Temple and Schur bounds for Cu₄Ni₂ as a 2×3 grid

Sites 1, 3, 4, 6 are Cu²⁺ (s = 1/2); sites 2, 5 are Ni²⁺ (s = 1). H = Σ J Sᵢ·Sⱼ over 7 bonds (model values, cm⁻¹):
J = 40 on 1–2, 2–3, 5–6
J = 36 on 4–5
J = 12 on 2–5
J = 11 on 1–4, 3–6
Bound E(S), the lowest energy of total spin S, and find the ground state's spin.

Bounds are rounded outwards (lower ones down, upper ones up), and the squared elements w and the terms of Schur's sum are rounded up. Errors and differences come from the printed numbers.

With S(…) summing spins, H is H₀ = 40 S(1,3)·S₂ + 36 S(4,6)·S₅ plus V = 11 S₁·S₄ + 12 S₂·S₅ + 11 S₃·S₆ + 4 S₅·S₆. If S(1,3), S(1,2,3), S(4,6) and S(4,5,6) have spins a, b, c and d, H₀ has Kambe's levels ε = −20 a(a+1) + 20 b(b+1) − 18 c(c+1) + 18 d(d+1) − 76. Piece by piece,
  4 S₆·S(3,5) ≥ −4×(1/2)×(3/2 + 1) = −5
  11 S₁·S₄ ≥ −11×(1/2)×(1/2 + 1) = −8.25
  12 S₂·S₅ ≥ −12×1×(1 + 1) = −24
  7 S₃·S₆ ≥ −7×(1/2)×(1/2 + 1) = −5.25
Pairs in several pieces get their full J: 7 + 4 = 11 on 3–6. So V ≥ −5 − 8.25 − 24 − 5.25 = −42.5.

By Weyl, a sector's nth level is at least its nth ε − 42.5; ρ is this bound for n = 2. Its first Kambe state has ⟨H⟩ = η ≥ E, where each bond of V adds J × projection factors × the dot product of the groups it joins. V's squared elements w to other states follow from 6j symbols, and only nonzero ones are listed. Temple gives E ≥ η − Σw/(ρ − η) if η < ρ. The Schur complement gives E ≥ L if L < ρ and Σ w/(ε − 42.5 − L) ≤ η − L.

S = 0, 6 multiplets: (a, b, c, d) = (1, 0, 1, 0) at ε = −152, (1, 1, 1, 1) at −76, (1, 1, 0, 1) at −40, (0, 1, 1, 1) at −36, …
  η = −152 + 0 + 0 + 0 + 4×(1/2)×(−2) = −156, and ρ = −118.5.
  To (1, 1, 1, 1) at −76: w = (11 + 4×12 + 11)²×1/12 < 408.4
  To (0, 1, 0, 1) at 0: w = (11 + 11)²×1/48 < 10.09
  Temple: E ≥ −156 − 418.49/37.5 ≥ −167.16.
  Schur: L = −164.89 works, as 408.4/46.39 + 10.09/122.39 ≤ 8.804 + 0.083 = 8.887 ≤ 8.89.

S = 1, 13 multiplets: (a, b, c, d) = (1, 0, 1, 1) at ε = −116, (1, 1, 1, 0) at −112, (1, 0, 0, 1) at −80, (1, 1, 1, 1) at −76, …
  η = −116 + 0 + 0 + 0 + 4×(1/2)×(−1) = −118, and ρ = −154.5.
  To (1, 1, 1, 0) at −112: w = (11 + 4×12 + 11)²×1/36 < 136.2
  To (1, 0, 0, 1) at −80: w = 4²×1/2 = 8
  To (1, 1, 1, 1) at −76: w = (11 − 4×12 + 11)²×1/48 < 14.09
  To (1, 1, 1, 2) at −4: w = (11 + 4×12 + 11)²×5/144 < 170.2
  To (0, 1, 0, 1) at 0: w = (11 + 11)²×1/48 < 10.09
  Temple fails, as η ≥ ρ.
  Schur: L = −158.1 works, as 136.2/3.6 + 8/35.6 + 14.09/39.6 + 170.2/111.6 + 10.09/115.6 ≤ 37.834 + 0.225 + 0.356 + 1.526 + 0.088 = 40.029 ≤ 40.1.

S = 2, 11 multiplets: (a, b, c, d) = (1, 1, 1, 1) at ε = −76, (1, 0, 1, 2) at −44, (1, 1, 0, 1) at −40, (0, 1, 1, 1) at −36, …
  η = −76 + 11×(1/4)×(1/4) + 12×(1/2)×(1/2) + 11×(1/4)×(1/4) + 4×(1/2)×(−1) = −73.625, and ρ = −86.5.
  To (1, 0, 1, 2) at −44: w = (11 + 4×12 + 11)²×1/48 < 102.1
  To (1, 1, 0, 1) at −40: w = (11 − 11 − 8×4)²×1/128 = 8
  To (1, 2, 1, 0) at −32: w = (11 + 4×12 + 11)²×1/48 < 102.1
  To (1, 1, 1, 2) at −4: w = (11 − 4×12 + 11)²×3/256 < 7.922
  To (0, 1, 0, 1) at 0: w = (11 + 11)²×1/64 = 7.5625
  To (1, 2, 1, 1) at 4: w = (11 − 4×12 + 11)²×3/256 < 7.922
  To (1, 2, 1, 2) at 76: w = (11 + 4×12 + 11)²×7/768 < 44.67
  Temple fails, as η ≥ ρ.
  Schur: L = −94 works, as 102.1/7.5 + 8/11.5 + 102.1/19.5 + 7.922/47.5 + 7.5625/51.5 + 7.922/55.5 + 44.67/127.5 ≤ 13.614 + 0.696 + 5.236 + 0.167 + 0.147 + 0.143 + 0.351 = 20.354 ≤ 20.375.

Diagonalization certifies −161.6664 ≤ E(0) ≤ −161.6663. Errors from that upper end, relative to η − E ≈ −156 + 161.6663 = 5.6663, with Schur and Ritz keeping the lowest Kambe states exactly:
  Weyl: ≥ −194.5 (579%)
  Temple: ≥ −167.16 (97.0%)
  1 state: ≥ −164.89 (57%), ≤ −156 (100%)
  2 states: ≥ −161.689 (0.40%), ≤ −161.46 (3.6%)
  3 states: ≥ −161.687 (0.37%), ≤ −161.47 (3.5%)
  5 states: ≥ −161.6710 (0.083%), ≤ −161.617 (0.87%)
Second-order perturbation theory, −156 − 408.4/76 − 10.09/152 ≈ −161.44, is too high by 4.0% of η − E.

For other spins Weyl gives E(3) ≥ −46.5 from (1, 1, 1, 2), E(4) ≥ 33.5 from (1, 2, 1, 2). So S = 0 is lowest, by between −158.1 + 161.6663 = 3.5663 and −118 + 161.6664 = 43.6664 cm⁻¹.